The first gap of a non-separable two-dimensional optical lattice, without searching the zone

An atom in the infinite continuum has H = −(∂x² + 0.75∂y²) + V, of period 2π in each coordinate, with

V = −0.6 C₁ − 0.4 C₂ − 0.2 C₃ − 0.4 C₄ − 0.6 C₅ − 0.4 C₆
C₁ = cos x
C₂ = cos y
C₃ = cos x cos y
C₄ = cos 2y
C₅ = cos 2x cos y
C₆ = cos 2x cos 2y

All quantities are dimensionless, and Eₙ(k) is the nth Bloch level. Bound Δ = min E₂(k) − max E₁(k).

Bounds are rounded outwards (lower ones down, upper ones up). Percentages and bounds on Δ come from the printed numbers.

First compare with separable potentials. For factors in [−1, 1], a product falls short of 1 by at most the sum of their shortfalls, and is at most the mean of their squares. Both bounds are exact at the origin:

−1 + cos x + cos y ≤ C₃ ≤ 1/2 + (1/4) cos 2x + (1/4) cos 2y
−1 + cos 2x + cos y ≤ C₅ ≤ 1/2 + (1/4) cos 4x + (1/4) cos 2y
−1 + cos 2x + cos 2y ≤ C₆ ≤ 1/2 + (1/4) cos 4x + (1/4) cos 4y
V ≥ V₋ = −0.6 − 0.6 cos x − 0.05 cos 2x − 0.25 cos 4x − 0.4 cos y − 0.6 cos 2y − 0.1 cos 4y
V ≤ V₊ = 1.2 − 0.8 cos x − cos 2x − 1.2 cos y − 0.8 cos 2y

Their bands are sums of one-dimensional bands, whose edges are periodic or antiperiodic levels. Leaving out the constants:

axis | V₋: band 1 starts above | V₋: band 2 starts above | V₊: band 1 ends below
x | −0.166 | 0.504 | −0.506
y | −0.212 | 0.359 | −0.881

So E₁ ≤ 1.2 − 0.506 − 0.881 = −0.187 and, exciting along y, E₂ ≥ −0.6 − 0.166 + 0.359 = −0.407. These bounds overlap, so they don't decide whether there is a gap.

Next put walls at x, y = ±π. Every Bloch state is allowed by free (Neumann) walls, and every state within hard (Dirichlet) walls obeys any Bloch condition. So at all k, E₂ is at least the second free level N₂, and E₁ at most the first hard level D₁. The box's states separate by parity. Term by term, V ≥ v = −(0.6×1 + 0.4×1 + 0.2×1 + 0.4×1 + 0.6×1 + 0.4×1) = −2.6.

The factor cosⁿ(x/2) vanishes on the walls, and has ⟨−∂x²⟩ = n²/(8n − 4) and ⟨cos hx⟩ = n!²/[(n − h)!(n + h)!]. The product with n = 3 and 3 has kinetic energy 9/20 + 27/80, and ⟨C₁⟩ = 3/4, ⟨C₂⟩ = 3/4, ⟨C₃⟩ = 9/16, ⟨C₄⟩ = 3/10, ⟨C₅⟩ = 9/40 and ⟨C₆⟩ = 9/100. So D₁ ≤ −0.366.

N₂ is the least of the second all-even free level and the other parities' lowest ones.

In large bases of sines and cosines, Ritz's method and a Schur complement, with V ≥ −2.6 on the omitted functions, give:

walls | first function | its energy | lowest level | second level
free | 1 | 0 | [−0.496, −0.495] | [0.492, 0.493]
free | sin(y/2) | 0.3875 | [0.26302, 0.26303] | –
free | sin(x/2) | 0.55 | [0.396, 0.397] | –
free | sin(x/2) sin(y/2) | 0.8875 | [0.788, 0.789] | –
hard | cos(x/2) cos(y/2) | −0.1125 | [−0.44197, −0.44196] | –

So N₂ ≥ 0.26302, from the sin(y/2) level, D₁ ≤ −0.44196, and Δ ≥ 0.70498. Conversely, E₂ ≤ 0.26303 at k = (0, 1/2) and E₁ ≥ −0.44197 at (1/2, 1/2), so Δ ≤ 0.70500. Reflected in the walls, a box's states are Bloch states, and here the walls lose nothing within the precision. Smaller bases, with at least one function for each level, fall short of that upper bound on Δ as follows.

kinetic energy up to | free functions | N₂ ≥ | D₁ ≤ | Δ ≥ | relative shortfall | time
1 | 7 | −1.49 | −0.11 | −1.38 | 296% | 10 ms
2.5 | 13 | −0.05 | −0.34 | 0.29 | 59% | 17 ms
5 | 24 | 0.257 | −0.405 | 0.662 | 6.1% | 12 ms
10 | 44 | 0.2629 | −0.4376 | 0.7005 | 0.64% | 8 ms
20 | 82 | 0.26302 | −0.44189 | 0.70491 | 0.013% | 11 ms

Moving one pair of walls to 0 and 2π gives N₂ ≥ −0.46 and D₁ ≤ 0.468 for x; N₂ ≥ −0.476 and D₁ ≤ 0.358 for y. Each of these fails to separate the bands.